Binary alloy on the pyrochlore lattice, with V₁, V₂, V₃ and V₃′

The infinite pyrochlore lattice has sites (0,0,0), (1,1,0), (1,0,1), (0,1,1), repeated with periods (2,2,0), (2,0,2) and (0,2,2), with metric R² = x² + y² + z². Each site has an occupation n = 0 or 1, and H = Σ V nᵢnⱼ, counting each pair once, with couplings labelled by symmetry class. A solute atom has n = 1, and a host atom n = 0.

class | R² | example | pairs per site
1 | 2 | (0,0,0) to (1,1,0) | 3
2 | 6 | (0,0,0) to (2,−1,1) | 6
3 | 8 | (0,0,0) to (−2,2,0), no site at its midpoint | 3
3′ | 8 | (0,0,0) to (2,2,0), a site at its midpoint | 3

Bound the least energy per site E₀ at each concentration θ from 0 to 1/2, for (V₁, V₂, V₃, V₃′) = (8, 3, −5, 6) and (8, 1, 2, 1).

With spatial averages θ = ⟨n⟩ and P = ⟨nᵢnⱼ⟩, the energy per site is E = 3V₁P₁ + 6V₂P₂ + 3V₃P₃ + 3V₃′P₃′. An inequality that holds in every state of a small cluster can be averaged over all the cluster's symmetry images. That makes it a linear constraint on these moments in any configuration, periodic or not. Below, a, b, c, … are the values on a cluster's sites, in order, and brackets give the classes of their pairs. Coexisting domains of two structures attain the chord between their points (θ, E). Kanamori's method proves a chord to be E₀ by writing E minus the chord as a sum of nonnegative terms.

For (8, 3, −5, 6), E = 24P₁ + 18P₂ − 15P₃ + 18P₃′. A search of periodic cells suggests these structures, with moments (θ, P₁, P₂, P₃, P₃′):
I: the pure host; (0, 0, 0, 0, 0); E = 0
II: solute atoms only where x + y − z ≡ 2 mod 8 (8-site cell, space group R-3m); (1/8, 0, 0, 1/8, 0); E = −15/8
III: solute atoms only at (1,1,0), (0,1,1), (2,3,1), (1,3,2), with periods (2,0,2), (2,4,−2), (−2,4,2) (16-site cell, space group Cmcm); (1/4, 1/24, 1/24, 1/4, 0); E = −2
IV: solute atoms only at (0,0,0), (1,1,0), (−2,2,0), (−1,3,0), (1,0,1), (3,2,1), (0,−2,2), (−2,0,2), (3,1,2), (1,3,2), (−1,0,3), (1,2,3), with periods (4,4,0), (4,0,4), (0,4,4) (32-site cell, space group R-3m); (3/8, 1/8, 1/8, 3/8, 0); E = −3/8
V: solute atoms only at (0,0,0), (−2,2,0), (3,3,0), (1,0,1), (0,1,1), (3,2,1), (2,3,1), (0,−2,2), (1,−1,2), (−2,0,2), (−1,1,2), (0,−1,3), (−1,0,3), (2,1,3), (1,2,3), (1,1,4), with periods (4,4,0), (4,0,4), (0,4,4) (32-site cell, space group F-43m); (1/2, 1/4, 1/4, 1/2, 0); E = 3

On the right triangle a (2,−2,0), b (0,0,0), c (1,0,1) [bc in class 1; ac in 2; ab in 3], the integer N = b+c−a has ⟨N⟩ = θ and ⟨N²⟩ = 3θ + 2P₁ − 2P₂ − 2P₃, so N(N−1) ≥ 0 gives L₁ = θ + P₁ − P₂ − P₃ ≥ 0.
Chord I–II is exact, as E + 15θ = 15L₁ + 9P₁ + 33P₂ + 18P₃′ ≥ 0.
On the 5-site cluster a (1,1,0), b (2,2,0), c (1,0,1), d (3,2,1), e (2,0,2) [ab, ac, bd, ce in 1; ad, ae, bc, de in 2; be, cd in 3], N = a−b−c+d+e has ⟨N⟩ = θ and ⟨N²⟩ = 5θ − 8P₁ + 8P₂ − 4P₃, so N(N−1) ≥ 0 gives L₂ = θ − 2P₁ + 2P₂ − P₃ ≥ 0.
On a (2,1,−1), b (1,2,−1), c (0,0,0), d (1,1,0), e (2,2,0), f (2,−1,1), g (1,0,1), k (0,1,1), l (−1,2,1), m (1,−1,2), o (2,0,2), p (−1,1,2), r (0,2,2), add these lines, whose means follow the arrows:
  −6(c + d + g + k) → −24θ
  6(ab + ad + bd + cd + cg + ck + dg + dk + fg + fm + gk + gm + kl + kp + lp) + 4(de + go + kr) + 3(ae + be + fo + lr + mo + pr) → 120P₁
  3(ac + bc + cf + cl + cm + cp) + do + dr + eg + ek + gr + ko → 24P₂
  −2(eo + er + or) − 6(af + bl + mp) → −24P₃
  3(ak + bg + dm + dp + fk + gl) + 2(ce + co + cr) → 24P₃′
Over 2¹³ states the least sum is −6, so L₃ = 1 − 4θ + 20P₁ + 4P₂ − 4P₃ + 4P₃′ ≥ 0.
Chord II–III is exact, as E − (−θ − 7/4) = (5/3)L₁ + (19/3)L₂ + (7/4)L₃ + 11P₃′ ≥ 0.
On the sites of L₃, add:
  −2(e + o + r) − 3(a + b + f + l + m + p) − 12(c + d + g + k) → −72θ
  6(ab + cd + cg + ck + dg + dk + fm + gk + lp) + 3(ad + ae + bd + be + fg + fo + gm + kl + kp + lr + mo + pr) + 2(de + go + kr) → 96P₁
  3(ac + ag + bc + bk + cf + cl + cm + cp + df + dl + gp + km) + 2(do + dr + eg + ek + gr + ko) → 48P₂
  −2(eo + er + or) − 6(af + bl + mp) → −24P₃
  3(ak + bg + dm + dp + fk + gl) + 2(ce + co + cr) → 24P₃′
Over 2¹³ states the least sum is −18, so L₄ = 3 − 12θ + 16P₁ + 8P₂ − 4P₃ + 4P₃′ ≥ 0.
Chord III–IV is exact, as E − (13θ − 21/4) = 4L₁ + 4L₂ + (7/4)L₄ + 11P₃′ ≥ 0.
On the octahedron a (2,1,−1), b (1,2,−1), c (0,0,0), d (2,2,0), e (1,0,1), f (0,1,1) [ab, ad, bd, ce, cf, ef in 1; ac, ae, bc, bf, de, df in 2; af, be, cd in 3′], N = a+b+c+d+e+f has ⟨N⟩ = 6θ and ⟨N²⟩ = 6θ + 12P₁ + 12P₂ + 6P₃′, so (N−2)(N−3) ≥ 0 gives L₅ = 1 − 4θ + 2P₁ + 2P₂ + P₃′ ≥ 0.
Chord IV–V is exact, as E − (27θ − 21/2) = 11L₁ + 4L₂ + (21/2)L₅ + (15/2)P₃′ ≥ 0.

The formation energies E − 45θ are −15/2 (II), −53/4 (III), −69/4 (IV) and −39/2 (V). A linear program at fixed θ also bounds E₀, starting from the range that the one-site moment leaves each term alone (Fréchet's inequalities). The table gives its bound at the θ of II, III, IV and V as larger clusters are admitted, and the worst gap there, relative to the 33/4 by which V beats a random arrangement with the same θ, which has E = 45/4.

θ | 1/8 | 1/4 | 3/8 | 1/2 | gap
each term alone (Fréchet) | −15/8 | −15/4 | −45/8 | −15/2 | 127%
plus L on ≤ 3 sites | −15/8 | −15/4 | −45/8 | −15/2 | 127%
plus L on ≤ 5 sites | −15/8 | −15/4 | −45/8 | −15/2 | 127%
plus L on ≤ 6 sites | −15/8 | −15/4 | −3/8 | 3 | 21%
plus L on ≤ 13 sites | −15/8 | −2 | −3/8 | 3 | 0

For (8, 1, 2, 1), E = 24P₁ + 6P₂ + 6P₃ + 3P₃′. The candidates are:
I: θ = 0, E = 0
VI: solute atoms only at (0,0,0), (3,3,0), (3,0,3), (0,3,3), with periods (4,0,0), (2,6,0), (2,0,6) (36-site cell, space group I4₁/amd); (1/9, 0, 0, 0, 0); E = 0
VII: solute atoms only at (0,0,0), (2,2,0), (−1,3,0), (1,5,0), (0,−1,3), (3,0,3), (−2,1,3), (1,2,3), with periods (4,4,0), (4,−4,0), (2,0,6) (48-site cell, space group C2/c); (1/6, 0, 0, 0, 1/18); E = 1/6
VIII: solute atoms only at (0,0,0), (3,2,1), (1,3,2), (2,1,3), with periods (4,0,0), (0,4,0), (0,0,4) (16-site cell, space group P4₃32); (1/4, 0, 1/8, 0, 0); E = 3/4
IX: solute atoms only at (0,0,0), (−3,1,0), (5,1,0), (0,−3,1), (0,1,1), (3,2,1), (0,5,1), (1,3,2), (−1,0,3), (3,0,3), (0,0,4), with periods (2,2,4), (−2,4,2), (4,4,−4) (36-site cell, space group C2); (11/36, 1/27, 13/108, 0, 5/54); E = 17/9
X: solute atoms only at (0,0,0), (−3,1,0), (5,1,0), (2,2,0), (0,−3,1), (0,1,1), (3,2,1), (0,5,1), (1,3,2), (−1,0,3), (3,0,3), (0,0,4), with periods (2,2,4), (−2,4,2), (4,4,−4) (36-site cell, space group P3₂12); (1/3, 1/18, 5/36, 0, 1/9); E = 5/2
XI: solute atoms only where 3x − z ≡ 0, 1, 4, 9 mod 10 (20-site cell, space group Cc); (2/5, 1/10, 11/60, 1/15, 2/15); E = 43/10
XII: solute atoms only at (1,2,−1), (0,3,−1), (0,0,0), (3,3,0), (1,5,0), (1,0,1), (2,3,1), (2,0,2), (0,2,2), (1,3,2), (1,−2,3), (0,−1,3), (3,0,3), (1,1,4), (0,4,4), (0,1,5), with periods (4,0,0), (2,6,0), (2,0,6) (36-site cell, space group Cc); (4/9, 7/54, 2/9, 1/9, 5/27); E = 17/3
XIII: solute atoms only where 2x + y ≡ 0, 1 mod 4 (8-site cell, space group P4₃22); (1/2, 1/6, 1/3, 1/6, 1/6); E = 15/2

Chord I–VI is exact, as E = 24P₁ + 6P₂ + 6P₃ + 3P₃′ ≥ 0.
On a (2,1,−1), b (1,2,−1), c (0,0,0), d (1,1,0), e (2,2,0), f (3,3,0), g (1,0,1), k (0,1,1), l (3,2,1), m (2,3,1), o (2,0,2), p (3,1,2), r (0,2,2), s (1,3,2), add:
  o + p + r + s − 3(c + f) − 6(a + b + d + e + g + k + l + m) → −50θ
  7(cg + ck + fl + fm) + 6(ab + ad + ae + bd + be + cd + de + dg + dk + ef + el + em + gk + lm) + 3(go + kr + lp + ms) → 124P₁
  7(ac + af + bc + bf) + 6(ag + al + bk + bm + dl + dm + eg + ek) + 3(do + dr + ep + es + gr + ko + ls + mp) → 100P₂
  6(gl + km) + 3(or + ps) → 18P₃
  7(ak + am + bg + bl) + 4(co + cr + fp + fs) + 3(ce + df) → 50P₃′
  6(gm + kl) − (ao + ap + br + bs + gs + kp + lr + mo) − 2(os + pr) → 0, in a further class 4, with R² = 10
  3(cl + cm + fg + fk) + ar + as + bo + bp − 4(cp + cs + fo + fr) → 0, in a further class 5, with R² = 14
Over 2¹⁴ states the least sum is −6, so L₆ = 3 − 25θ + 62P₁ + 50P₂ + 9P₃ + 25P₃′ ≥ 0.
Chord VI–VII is not proved: E − (3θ − 9/25) = (3/25)L₆ + (414/25)P₁ + (123/25)P₃ ≥ 0 falls 2/75 short.
On a (0,0,0), b (1,1,0), c (2,2,0), d (1,0,1), e (0,1,1), f (2,0,2), g (0,2,2) [ab, ad, ae, bc, bd, be, de, df, eg in 1; bf, bg, cd, ce, dg, ef in 2; cf, cg, fg in 3; ac, af, ag in 3′], N = a+b+c+d+e+f+g has ⟨N⟩ = 7θ and ⟨N²⟩ = 7θ + 18P₁ + 12P₂ + 6P₃ + 6P₃′, so (N−1)(N−2) ≥ 0 gives L₇ = 1 − 7θ + 9P₁ + 6P₂ + 3P₃ + 3P₃′ ≥ 0.
Chord VII–VIII is exact, as E − (7θ − 1) = L₇ + 15P₁ + 3P₃ ≥ 0.
On the regular tetrahedron a (0,0,0), b (1,1,0), c (1,0,1), d (0,1,1) [all pairs in class 1], N = a+b+c+d has ⟨N⟩ = 4θ and ⟨N²⟩ = 4θ + 12P₁, so (N−1)(N−2) ≥ 0 gives L₈ = 1 − 4θ + 6P₁ ≥ 0.
On a (2,1,−1), b (1,2,−1), c (0,0,0), d (1,1,0), e (2,2,0), f (1,0,1), g (0,1,1) [ab, ad, ae, bd, be, cd, cf, cg, de, df, dg, fg in 1; ac, af, bc, bg, ef, eg in 2; ag, bf, ce in 3′], N = a+b+c+2d+e+f+g has ⟨N⟩ = 8θ and ⟨N²⟩ = 10θ + 36P₁ + 12P₂ + 6P₃′, so (N−2)(N−3) ≥ 0 gives L₉ = 1 − 5θ + 6P₁ + 2P₂ + P₃′ ≥ 0.
On the sites of L₇, N = a+b+c+d+e+f+g has ⟨N⟩ = 7θ and ⟨N²⟩ = 7θ + 18P₁ + 12P₂ + 6P₃ + 6P₃′, so (N−2)(N−3) ≥ 0 gives L₁₀ = 3 − 14θ + 9P₁ + 6P₂ + 3P₃ + 3P₃′ ≥ 0.
Chord VIII–IX is not proved: E − ((41/2)θ − 89/20) = (29/20)L₈ + (21/10)L₉ + (3/10)L₁₀ + (51/10)P₃ ≥ 0 falls 3/40 short.
Chord IX–X is not proved: E − (22θ − 49/10) = (19/10)L₈ + (6/5)L₉ + (3/5)L₁₀ + (21/5)P₃ ≥ 0 falls 1/15 short.
On (0,0,0), (−2,2,0), (−2,0,2) [all pairs in class 3], (a+b+c−1)(a+b+c−2) ≥ 0 gives L₁₁ = 1 − 3θ + 3P₃ ≥ 0.
Chord X–XI is exact, as E − (27θ − 13/2) = (5/2)L₈ + L₁₀ + L₁₁ ≥ 0.
On the sites of L₉, N = a+b+c+2d+e+f+g has ⟨N⟩ = 8θ and ⟨N²⟩ = 10θ + 36P₁ + 12P₂ + 6P₃′, so (N−3)(N−4) ≥ 0 gives L₁₂ = 6 − 23θ + 18P₁ + 6P₂ + 3P₃′ ≥ 0.
Chord XI–XII is not proved: E − ((123/4)θ − 129/16) = (25/16)L₈ + (3/8)L₁₀ + (13/8)L₁₁ + (5/8)L₁₂ ≥ 0 falls 1/16 short.
Chord XII–XIII is exact, as E − (33θ − 9) = L₈ + 2L₁₁ + L₁₂ ≥ 0.
The formation energies E − 39θ are −13/3 (VI), −19/3 (VII), −9 (VIII), −361/36 (IX), −21/2 (X), −113/10 (XI), −35/3 (XII) and −12 (XIII). At θ = 1/2 the linear program's bound, with Fréchet's inequalities always kept, drops from 15/2 to 7 without L₈, 13/2 without L₁₁ and 7 without L₁₂. No other single L matters there.

The searches whose results were kept took 2 s.